Classical Heisenberg spins on the hexagonal diamond lattice, with J₁, J₁′ and J₂

The infinite hexagonal diamond lattice has sites (1,0,−1), (0,0,0), (0,0,3), (1,0,4), repeated with periods (1,1,0), (−1,2,0) and (0,0,8), with metric R² = 8x² + 8xy + 8y² + z². Each site has a classical unit vector S in three dimensions, and H = Σ J Sᵢ·Sⱼ, counting each pair once, with couplings labelled by symmetry class.

class | R² | example | pairs per site
1 | 9 | (1,0,−1) to (0,0,0), Δz = ±1 | 3/2
1′ | 9 | (0,0,0) to (0,0,3), Δz = ±3 | 1/2
2 | 24 | (0,0,0) to (1,1,0), Δz = 0 | 3

Bound the ground-state energy per site, E₀, for (J₁, J₁′, J₂) = (−4, −3, 1), (6, 6, 1), (3, −2, 1) and (−20, 21, 3).

Upper bounds given as decimals are rounded up. Gaps come from the printed bounds.

The Luttinger–Tisza method relaxes |S| = 1 on every site to ⟨|S|²⟩ = 1 on average. The energy is then a quadratic form in Fourier modes, so E₀ ≥ min λ(k), where λ is the lowest eigenvalue of Λ = ½ Σ J e^(ik·r), summed over the separations r from one sublattice to another. Here k·r = ux + vy + wz, and the sublattices are those of (0,0,0), (0,0,3), (1,0,4) and (1,0,−1). The nonzero upper entries are
Λ₁₁ = Λ₂₂ = Λ₃₃ = Λ₄₄ = J₂(cos(2u−v) + cos(u+v) + cos(u−2v))
Λ₁₂ = Λ₃₄ = (1/2)J₁′ e^(3iw)
Λ₁₄ = (1/2)J₁(e^(i(u−w)) + e^(i(−v−w)) + e^(i(−u+v−w)))
Λ₂₃ = (1/2)J₁(e^(i(u+w)) + e^(i(−v+w)) + e^(i(−u+v+w)))

Symmetric points of the zone, with some exact eigenvalues, are:
k₁ = (0°, 0°, 0°): (6J₂ − 3J₁ − J₁′)/2, (J₁′ + 6J₂ − 3J₁)/2, (3J₁ − J₁′ + 6J₂)/2, (3J₁ + J₁′ + 6J₂)/2
k₂ = (0°, 0°, 22.5°)
k₃ = (120°, 0°, 0°): (−J₁′ − 3J₂)/2 (×2), (J₁′ − 3J₂)/2 (×2)
k₄ = (60°, −60°, 0°): (−J₁ − J₁′ − 2J₂)/2, (J₁ − J₁′ − 2J₂)/2, (J₁′ − J₁ − 2J₂)/2, (J₁ + J₁′ − 2J₂)/2
k₅ = (120°, 0°, 22.5°): (−J₁′ − 3J₂)/2 (×2), (J₁′ − 3J₂)/2 (×2)
k₆ = (120°, 60°, 22.5°)

For (−4, −3, 1), in terms of each class's mean C = ⟨Sᵢ·Sⱼ⟩, the energy per site is E = −6C₁ − (3/2)C₁′ + 3C₂ ≥ −21/2. A squared sum of the spins a, b, c, … of a cluster is never negative, and averaging it over the cluster's symmetry images constrains these means. Brackets give the classes of its pairs.
On the tetrahedron a (1,0,−1), b (2,−1,0), c (0,0,0), d (1,1,0) [ab, ac, ad in class 1; bc, bd, cd in 2], L₁ = ⟨|b + c + d − 2a|²⟩ = 7 − 12C₁ + 6C₂ ≥ 0. So E + 5 = (1/2)L₁ + (3/2)(1 − C₁′) ≥ 0.
In floating point, λ = −9/2, −3.1847, −3, −9/2, −3, −7/2 at the symmetric points. The least found is −5, at k = (60°, 0°, 0°).
Coplanar spins at azimuth k·r + φ on the site at r (one φ for each sublattice), with k = (0°, 60°, 0°), φ = (0°, 0°, 0°, 0°), all at polar angle 90° (as whenever none is given), have C = (2/3, 1, 1/6) and E = −5. So E₀ = −5. Relative to the size of the upper bound, the gaps were 110% (bonds) and 0 (squares). The lower bound used only ⟨|S|²⟩ = 1, so it holds for every mode. The uniform mode has eigenvalue −9/2, so at magnetization M, E ≥ −5 + (1/2)M², and a field h ≥ 1, which adds −hM, saturates the spins.

For (6, 6, 1), E = 9C₁ + 3C₁′ + 3C₂ ≥ −15.
On the sites of L₁, ⟨|3a + b + c + d|²⟩ = 12 + 18C₁ + 6C₂, so L₂ = 2 + 3C₁ + C₂ ≥ 0. So E + 9 = 3L₂ + 3(1 + C₁′) ≥ 0.
Here λ = −9, −6.4868, −9/2, −7, −9/2, −5.2426 at the symmetric points. The least found is −9, at k₁.
Collinear spins with k = (0°, 0°, 0°), φ = (0°, 180°, 0°, 180°) have C = (−1, −1, 1) and E = −9. So E₀ = −9. The gaps were 67% (bonds) and 0 (squares).

For (3, −2, 1), E = (9/2)C₁ − C₁′ + 3C₂ ≥ −17/2.
On the sites of L₁, ⟨|3a + 2b + 2c + 2d|²⟩ = 21 + 36C₁ + 24C₂, so L₃ = 7 + 12C₁ + 8C₂ ≥ 0. So E + 29/8 = (3/8)L₃ + (1 − C₁′) ≥ 0.
Here λ = −5/2, −1.6098, −5/2, −7/2, −5/2, −2.8028 at the symmetric points. The least found is −29/8, at k = (70°, −10.2°, 0°).
Coplanar spins with k = (0°, −75.5°, 0°), φ = (0°, 0°, 180°, 180°) have C = (−0.50025, 1, −0.12462) and E ≤ −3.6249. So −29/8 ≤ E₀ ≤ −3.6249. The gaps were 134% (bonds) and 0.0028% (squares, at the level of rounding).

For (−20, 21, 3), E = −30C₁ + (21/2)C₁′ + 9C₂ ≥ −99/2.
On the sites of L₁, ⟨|3a − b − c − d|²⟩ = 12 − 18C₁ + 6C₂, so L₄ = 2 − 3C₁ + C₂ ≥ 0. So E + 63/2 = 9L₄ + 3(1 − C₁) + (21/2)(1 + C₁′) ≥ 0.
Here λ = −63/2, −22.7844, −15, −47/2, −15, −35/2 at the symmetric points. The least found is −63/2, at k₁.
Collinear spins with k = (0°, 0°, 0°), φ = (0°, 180°, 180°, 0°) have C = (1, −1, 1) and E = −63/2. So E₀ = −63/2. The gaps were 57% (bonds) and 0 (squares).